Rotating before bounding: five Pauli strings on two qubits

Each site has a spin ½ with Pauli matrices X, Y, Z, and a string is a product of these. Enclose the lowest eigenvalue E₀ of
  (a) H = −Z₂ − 2X₁X₂ − 4Z₁X₂ + 3Z₁Y₂ − 4Y₁Y₂
  (b) H = −4Z₂ + 2X₁X₂ + 3Z₁X₂ − 2Z₁Y₂ + Y₁Y₂
  (c) H = −Z₂ + 2X₁X₂ − 3Z₁X₂ + Z₁Y₂ − Y₁Y₂
  (d) H = Z₂ + 2X₁X₂ + 2Z₁X₂ + 4Z₁Y₂ + 3Y₁Y₂

Bounds, including intermediate ones, are rounded outwards (lower ones down, upper ones up). Percentages come from the rounded numbers as printed.

(a) A sum Σ aP of mutually anticommuting strings squares to Σ a², so it is at least −√(Σ a²). Splitting the terms into such groups,
  −2X₁X₂ − 4Z₁X₂ ≥ −√(4 + 16) = −2√5
  −Z₂ + 3Z₁Y₂ − 4Y₁Y₂ ≥ −√(1 + 9 + 16) = −√26
and E₀ ≥ −2√5 − √26 ≥ −9.5712.

A unitary U = exp(iθG/2) keeps the spectrum but changes this bound, so G and θ can be chosen to improve it. A string P that anticommutes with G becomes U†PU = cP + i·sPG, where c = cos θ and s = sin θ. G = Z₂ with c = 0.6, s = 0.8 sends
  −2X₁X₂ → −1.2X₁X₂ − 1.6X₁Y₂, −4Z₁X₂ → −2.4Z₁X₂ − 3.2Z₁Y₂, 3Z₁Y₂ → 1.8Z₁Y₂ − 2.4Z₁X₂, −4Y₁Y₂ → −2.4Y₁Y₂ + 3.2Y₁X₂
and gives H′ = −Z₂ − 1.2X₁X₂ − 1.6X₁Y₂ − 4.8Z₁X₂ − 1.4Z₁Y₂ − 2.4Y₁Y₂ + 3.2Y₁X₂.

Grouping again,
  −1.2X₁X₂ − 4.8Z₁X₂ + 3.2Y₁X₂ − Z₂ ≥ −5.977
  −1.6X₁Y₂ − 1.4Z₁Y₂ − 2.4Y₁Y₂ ≥ −3.207
so E₀ ≥ −9.184.

For an upper bound, use the original H and take the state (unnormalized, with Z = 1 on ↑):
  (4 + i)|↑↑⟩ + (5 − i)|↑↓⟩ + 6|↓↑⟩ + (−3 + 2i)|↓↓⟩ on sites 1 and 2, with ⟨Z₂⟩ = 7/46, ⟨X₁X₂⟩ = 10/23, ⟨Y₁Y₂⟩ = 20/23, ⟨Z₁X₂⟩ = 37/46, ⟨Z₁Y₂⟩ = −21/46
This gives ⟨H⟩ = −7/46 − 2·(10/23) − 4·(37/46) + 3·(−21/46) − 4·(20/23) = −209/23 ≤ −9.0869.

Hence −9.184 ≤ E₀ ≤ −9.0869, a gap of 1.1% of the trial energy's depth below the spectrum's mean (at 0). Numerically (uncertified) E₀ ≈ −9.1507, so the upper bound has 66% of the slack.

(b) Grouping the terms,
  2X₁X₂ + 3Z₁X₂ − 4Z₂ ≥ −√(4 + 9 + 16) = −√29
  −2Z₁Y₂ + Y₁Y₂ ≥ −√(4 + 1) = −√5
and E₀ ≥ −√5 − √29 ≥ −7.6213.

G = Z₂ with c = 0.6, s = −0.8 sends
  2X₁X₂ → 1.2X₁X₂ − 1.6X₁Y₂, 3Z₁X₂ → 1.8Z₁X₂ − 2.4Z₁Y₂, −2Z₁Y₂ → −1.2Z₁Y₂ − 1.6Z₁X₂, Y₁Y₂ → 0.6Y₁Y₂ + 0.8Y₁X₂
and gives H′ = −4Z₂ + 1.2X₁X₂ − 1.6X₁Y₂ + 0.2Z₁X₂ − 3.6Z₁Y₂ + 0.6Y₁Y₂ + 0.8Y₁X₂.

Grouping again,
  1.2X₁X₂ + 0.2Z₁X₂ + 0.8Y₁X₂ ≥ −1.457
  −4Z₂ − 1.6X₁Y₂ − 3.6Z₁Y₂ + 0.6Y₁Y₂ ≥ −5.647
so E₀ ≥ −7.104.

For an upper bound, use the original H and take the state:
  (2 + 2i)|↑↑⟩ − 2|↑↓⟩ + 4|↓↑⟩ + (1 − i)|↓↓⟩ on sites 1 and 2, with ⟨Z₂⟩ = 3/5, ⟨X₁X₂⟩ = ⟨Y₁Y₂⟩ = ⟨Z₁X₂⟩ = −8/15, ⟨Z₁Y₂⟩ = 8/15
This gives ⟨H⟩ = −4·(3/5) + 2·(−8/15) + 3·(−8/15) − 2·(8/15) − 8/15 = −20/3 ≤ −6.6666.

Hence −7.104 ≤ E₀ ≤ −6.6666, a gap of 6.6% of the trial energy's depth below the spectrum's mean (at 0). Numerically E₀ ≈ −6.6911, so the lower bound has 94% of the slack.

(c) Grouping the terms,
  2X₁X₂ − 3Z₁X₂ − Z₂ ≥ −√(4 + 9 + 1) = −√14
  Z₁Y₂ − Y₁Y₂ ≥ −√(1 + 1) = −√2
and E₀ ≥ −√2 − √14 ≥ −5.1559.

G = Z₂ with c = 0.96, s = 0.28 sends
  2X₁X₂ → 1.92X₁X₂ + 0.56X₁Y₂, −3Z₁X₂ → −2.88Z₁X₂ − 0.84Z₁Y₂, Z₁Y₂ → 0.96Z₁Y₂ − 0.28Z₁X₂, −Y₁Y₂ → −0.96Y₁Y₂ + 0.28Y₁X₂
and gives H′ = −Z₂ + 1.92X₁X₂ + 0.56X₁Y₂ − 3.16Z₁X₂ + 0.12Z₁Y₂ − 0.96Y₁Y₂ + 0.28Y₁X₂.

Grouping again,
  1.92X₁X₂ − 3.16Z₁X₂ + 0.28Y₁X₂ − Z₂ ≥ −3.841
  0.56X₁Y₂ + 0.12Z₁Y₂ − 0.96Y₁Y₂ ≥ −1.118
so E₀ ≥ −4.959.

For an upper bound, use the original H and take the state:
  4|↑↑⟩ + (2 − i)|↑↓⟩ + (2 + i)|↓↑⟩ − 3|↓↓⟩ on sites 1 and 2, with ⟨Z₂⟩ = 1/5, ⟨X₁X₂⟩ = −18/35, ⟨Y₁Y₂⟩ = 6/7, ⟨Z₁X₂⟩ = 4/5, ⟨Z₁Y₂⟩ = −2/5
This gives ⟨H⟩ = −1/5 + 2·(−18/35) − 3·(4/5) − 2/5 − 6/7 = −171/35 ≤ −4.8857.

Hence −4.959 ≤ E₀ ≤ −4.8857, a gap of 1.5% of the trial energy's depth below the spectrum's mean (at 0). Numerically E₀ ≈ −4.9240, so the upper bound has 52% of the slack.

(d) Grouping the terms,
  2X₁X₂ + 2Z₁X₂ ≥ −√(4 + 4) = −2√2
  Z₂ + 4Z₁Y₂ + 3Y₁Y₂ ≥ −√(1 + 16 + 9) = −√26
and E₀ ≥ −2√2 − √26 ≥ −7.9275.

G = Z₂ with c = 0.96, s = 0.28 sends
  2X₁X₂ → 1.92X₁X₂ + 0.56X₁Y₂, 2Z₁X₂ → 1.92Z₁X₂ + 0.56Z₁Y₂, 4Z₁Y₂ → 3.84Z₁Y₂ − 1.12Z₁X₂, 3Y₁Y₂ → 2.88Y₁Y₂ − 0.84Y₁X₂
and gives H′ = Z₂ + 1.92X₁X₂ + 0.56X₁Y₂ + 0.8Z₁X₂ + 4.4Z₁Y₂ + 2.88Y₁Y₂ − 0.84Y₁X₂.

Grouping again,
  1.92X₁X₂ + 0.8Z₁X₂ − 0.84Y₁X₂ ≥ −2.244
  Z₂ + 0.56X₁Y₂ + 4.4Z₁Y₂ + 2.88Y₁Y₂ ≥ −5.383
so E₀ ≥ −7.627.

For an upper bound, use the original H and take the state:
  (2 − 3i)|↑↑⟩ − 7|↑↓⟩ + 6|↓↑⟩ + (2 + 3i)|↓↓⟩ on sites 1 and 2, with ⟨Z₂⟩ = −13/111, ⟨X₁X₂⟩ = −94/111, ⟨Y₁Y₂⟩ = −2/3, ⟨Z₁X₂⟩ = −52/111, ⟨Z₁Y₂⟩ = −26/37
This gives ⟨H⟩ = −13/111 + 2·(−94/111) + 2·(−52/111) + 4·(−26/37) + 3·(−2/3) = −839/111 ≤ −7.5585.

Hence −7.627 ≤ E₀ ≤ −7.5585, a gap of 0.91% of the trial energy's depth below the spectrum's mean (at 0). Numerically E₀ ≈ −7.5712, so the lower bound has 81% of the slack.